Glauber dynamics of the Ising ferromagnet on the square–octagon lattice

Every site of the square–octagon lattice (each site has 2 square bonds and 1 linking bond) has a spin + or −. A configuration's weight has a factor 5/2 per bond with equal spins. At rate 1 each site is redrawn given the rest. Bound the generator's least nonzero decay rate Δ, for all large periodic systems whose sides are multiples of 6 cells.

All bounds and ranges are rounded outwards (lower limits down, upper ones up). The percentage width comes from the printed bounds.

Dobrushin's bound. A one-site difference between two coupled copies heals at rate 1. It spreads to a neighbour no faster than its influence, the total variation by which it changes that neighbour's law. So Δ ≥ 1 − Σ influence. Throughout, outside neighbours are treated as independent, even if shared or adjacent, which only adds cases. A site's law, as one neighbour (the partner) changes, with one row for each value of its odds:
other neighbours | odds +:− without the partner | P(+) if the partner is +, − | influence
square bond:
square +, linking + | 25:4 | 125/133, 5/7 | 30/133
square +, linking − | 1:1 | 5/7, 2/7 | 3/7
square −, linking − | 4:25 | 2/7, 8/133 | 30/133
linking bond:
square ++ | 25:4 | 125/133, 5/7 | 30/133
square +− | 1:1 | 5/7, 2/7 | 3/7
square −− | 4:25 | 2/7, 8/133 | 30/133
Here 1 − (2·3/7 + 1·3/7) is −2/7, so it fails.

Pairs. Minus the generator is a sum H of projectors hₓ = 1 − (conditional average over site x), which commute unless adjacent, so H² ≥ H + Σ{h,h′} over bonds. Also {h,h′} ≥ −c(h + h′), with c the two sites' maximal correlation given the rest. The largest distinct values:
bond | their odds without each other | joint weights | c²
square | 1:1, 1:1 | [[5,2], [2,5]] | 21²/(7·7·7·7) = 9/49
linking | 1:1, 1:1 | [[5,2], [2,5]] | 21²/(7·7·7·7) = 9/49
So the largest c on each bond equals the largest influence, and this gains nothing on Dobrushin.

Clusters. A semidefinite program shares the products in H² among the bonds and the connected sets of k sites, so that each set's Σb{h,h′} + Σah is ≥ 0 for every boundary. Then Δ ≥ 1 − Σa, summed over the sets that contain a site.
k | shapes | boundary cases | Δ ≥ (each a constant) | Δ ≥ (each a depends on the neighbours) | unknowns in the latter | seconds
2 | 2 | 12 | fails (≈ −0.29) | fails (≈ −0.072) | 12 | 0.01
3 | 2 | 42 | fails (≈ −0.099) | fails (≈ −0.0066) | 49 | 0.05
4 | 5 | 114 | fails (≈ −0.027) | 0.0179 | 112 | 0.7
5 | 6 | 306 | 0.00317 | 0.0350 | 240 | 9.5
Without the positive products of non-neighbours, k = 5 gives none.

Upper bound. Δ ≤ ⟨H²⟩/⟨H⟩ for any test function. Take Σεₓuₓ, with u = 1, −1 on +, − and ε of one sign. With dₓ = hₓuₓ, the ratio is 1 + 2Σ_bonds Re(ε*ε′)⟨dd′⟩/Σ_sites |ε|²⟨d²⟩. Each average lies between its extremes over all boundary conditions of a surrounding patch:
patch | ⟨d²⟩ | ⟨dd′⟩ square | ⟨dd′⟩ linking | Δ ≤
6 sites (0.01 s) | 0.404 to 0.672 | −0.228 to −0.112 | −0.255 to −0.102 | 0.515
10 sites (0.02 s) | 0.452 to 0.614 | −0.206 to −0.128 | −0.179 to −0.122 | 0.385
14 sites (0.03 s) | 0.472 to 0.603 | −0.199 to −0.139 | −0.173 to −0.133 | 0.319
20 sites (0.6 s) | 0.496 to 0.58 | −0.191 to −0.147 | −0.169 to −0.14 | 0.252
Per cell, the last is 1 + (−8·0.147 − 4·0.14)/(4·0.58). So 0.0350 ≤ Δ ≤ 0.252, a width of 86% of the upper bound.